Ground state of 5 logarithmic charges on the interval (−2, 3) beside 3 fixed charges

5 classical unit charges move on the interval (−2, 3), with the pair energy −ln|x − x′|. Each also has the energy U(x) = −2 ln|x + 2| − (1/2) ln|x| − (3/2) ln|x − 3|, from a charge 2 fixed at −2, a charge 1/2 fixed at 0 and a charge 3/2 fixed at 3. Find the lowest energy E₀, and how many charges lie on each side of 0.

Bounds, including the cost of any other n, are rounded outwards (lower ones down, upper ones up). Gaps come from the printed bounds.

With the order fixed, and the number n of charges left of 0, every term is convex, so the energy lies above its tangent plane and a stationary point is that sector's minimum. Following Stieltjes, let y = Π(x − x_i). The force on x_i from the other mobile charges is y″/(2y′), and must equal U′ = −2/(x + 2) − (1/2)/x − (3/2)/(x − 3). So (x³ − x² − 6x)y″ + (8x² − 7x − 6)y′ vanishes at all 5 zeros of y, and is a multiple of y. The leading power fixes the factor as 60x + λ, with λ still free.

Moving 60xy to the left leaves a tridiagonal eigenvalue problem for λ:
1 ↦ −60x
x ↦ −52x² − 7x − 6
x² ↦ −42x³ − 16x² − 24x
x³ ↦ −30x⁴ − 27x³ − 54x²
x⁴ ↦ −16x⁵ − 40x⁴ − 96x³
x⁵ ↦ −55x⁵ − 150x⁴
The leading minors of λ minus this matrix, by the three-term recursion, are
λ
λ² + 7λ − 360
λ³ + 23λ² − 1496λ − 5760
λ⁴ + 50λ³ − 3143λ² − 62028λ + 660960
λ⁵ + 90λ⁴ − 4023λ³ − 253988λ² + 2488320λ + 43027200
λ⁶ + 145λ⁵ − 1473λ⁴ − 595253λ³ − 3937820λ² + 328752000λ + 780192000

The last has 6 real roots. Each gives a y with a different n, as isolating its zeros in interval arithmetic shows, so every sector is covered. Σx and E use the unrounded zeros.
λ | Σx | zeros | n | E, at least
−119.559 | −4.035 | −1.64, −1.22, −0.76, −0.345, −0.07 | 5 | −4.9051
−70.805 | −0.988 | −1.56, −1.054, −0.522, −0.114, 2.262 | 4 | −12.5193
−31.183 | 1.489 | −1.459, −0.84, −0.229, 1.568, 2.449 | 3 | −16.6607
−2.331 | 3.292 | −1.344, −0.578, 0.88, 1.803, 2.531 | 2 | −18.131778
22.486 | 4.843 | −1.183, 0.355, 1.147, 1.941, 2.583 | 1 | −17.5936
56.391 | 6.962 | 0.157, 0.695, 1.393, 2.08, 2.637 | 0 | −14.6812
Each sector attains its E, so −18.131778 ≤ E₀ ≤ −18.131777, with n = 2. Any other n costs at least 0.53 more. For n = 2, y ≈ x⁵ − 3.292x⁴ − 0.8667x³ + 8.033x² − 1.212x − 3.119.

Cluster bounds, for comparison. Averaging over all subsets of m charges, E is 20/(m(m − 1)) times the mean energy of a subset in the weaker field tU, with t = (m − 1)/4. The same equation gives a subset's minimum. The last column is the gap per pair, relative to the unit coupling.
m | t | best positions | minimum | factor | lower bound | gap
2 | 1/4 | −1.038, 2.221 | −2.41624 | 10 | −24.163 | 60%
3 | 1/2 | −1.135, 0.98, 2.424 | −6.24606 | 10/3 | −20.821 | 27%
4 | 3/4 | −1.17, 0.535, 1.621, 2.524 | −11.34521 | 5/3 | −18.909 | 7.8%